Ground state of a quantum graph with one independent loop and two Dirichlet ends

The wires are AB, BC, CE, DG, GO of length 1; CF, DO of length 2; BD, EG, EH of length 3. On each, the Hamiltonian is −d²/dx². At an end marked O, ψ = 0. At the vertices A to H, ψ is continuous and its outgoing slopes add up to zero. Bound the lowest level λ₁.

Bounds are rounded outwards (lower ones down, upper ones up), and the tabulated energies are rounded up. Gaps come from the printed bounds.

The total length is 18, and cutting AB, CF or EH would isolate a part from O, so rearrangement onto an interval with one free end gives λ₁ ≥ π²/1296 ≥ 0.00761.

The torsion function w solves −w″ = 1. Its vertex values, named after the vertices, obey Σ(own − neighbour's)/ℓ = Σℓ/2, summed over a vertex's wires, of lengths ℓ:

2A − 2B = 1
−6A + 14B − 6C − 2D = 15
−2B + 5C − 2E − F = 4
−2B + 11D − 6G = 18
−6C + 10E − 2G − 2H = 21
−C + F = 2
−6D − 2E + 14G = 15
−2E + 2H = 9

So (A, B, C, D, E, F, G, H) = (1946, 1911, 2052, 858, 1983, 2192, 726, 2298)/70.

wire | ℓ | w, with x from the first end | maximum | ∫w | ∫w²
AB | 1 | 139/5 − x²/2 | 139/5 at A | 829/30 | 763.6
BC | 1 | 273/10 + 88x/35 − x²/2 | 1026/35 at C | 28.390 | 806.4
BD | 3 | 273/10 − 123x/35 − x²/2 | 273/10 at B | 61.586 | 1321.2
CE | 1 | 1026/35 − 17x/35 − x²/2 | 1026/35 at C | 607/21 | 835.6
CF | 2 | 1026/35 + 2x − x²/2 | 1096/35 at F | 61.295 | 1879.3
DG | 1 | 429/35 − 97x/70 − x²/2 | 429/35 at D | 11.398 | 130.2
EG | 3 | 1983/70 − 157x/35 − x²/2 | 28.33 at E | 603/10 | 1293.0
EH | 3 | 1983/70 + 3x − x²/2 | 1149/35 at H | 93.986 | 2949.8
DO | 2 | 429/35 − 359x/70 − x²/2 | 429/35 at D | 12.924 | 108.6
GO | 1 | 363/35 − 691x/70 − x²/2 | 363/35 at G | 5.269 | 36.7

For a positive function, the least value of −w″/w is a lower bound (Barta), so λ₁ ≥ 1/max w ≥ 0.03046. As a trial state, w gives λ₁ ≤ ∫w/∫w² ≈ 391.69/10124, at most 0.03869.

A bound on λ₂ comes from the trace of the Green function. Between vertices it is the inverse R of the conductance matrix, and 35R has the lower triangle

A: 126
B: 91 91
C: 77 77 94
D: 28 28 26 34
E: 63 63 76 24 89
F: 77 77 94 26 76 164
G: 21 21 22 18 23 22 26
H: 63 63 76 24 89 76 23 194

Setting ψ = 0 at all vertices lowers no level, and reduces Σ1/λₙ by T = Σℓ(Rᵤᵤ + Rᵤᵥ + Rᵥᵥ)/3 = (308 + 262 + 459 + 259 + 704 + 78 + 414 + 1116 + 68 + 26)/105 = 3694/105. It leaves the lowest levels π²/9 and π²/9. So 1/λ₁ ≤ T + 9/π², or λ₁ ≥ 0.02770, and 1/λ₂ ≤ T + 18/π² − 1/0.03869, or λ₂ ≥ 0.0896.

With more digits, the energy of w is 391.6857/10124.34 ≈ 0.0386875, and its variance is 18/10124.34 − 0.0386875² ≈ 0.0002812. Temple's bound is 0.0386875 − 0.0002812/(0.0896 − 0.0386875), so λ₁ ≥ 0.03316, above Barta's 0.03046. Each further step solves −v″ = w and replaces w by v. The table gives its energy and variance, and Temple's bound both with λ₂ ≥ 0.0896 and with λ₂ ≥ 0.217, which an exact count of levels proves.

step | upper | variance | lower, with 0.0896 | with 0.217 | smaller gap/upper | time so far
1 | 0.03869 | 0.0002812 | 0.03316 | 0.03711 | 4.1% | <1 ms
2 | 0.038176 | 1.8×10⁻⁶ | 0.038140 | 0.038165 | 0.029% | 2 ms
3 | 0.038169209 | 2.86×10⁻⁸ | 0.03816865 | 0.03816904 | 0.00044% | 3 ms
4 | 0.0381690798 | 6.7×10⁻¹⁰ | 0.0381690667 | 0.0381690760 | 1.0×10⁻⁵% | 4 ms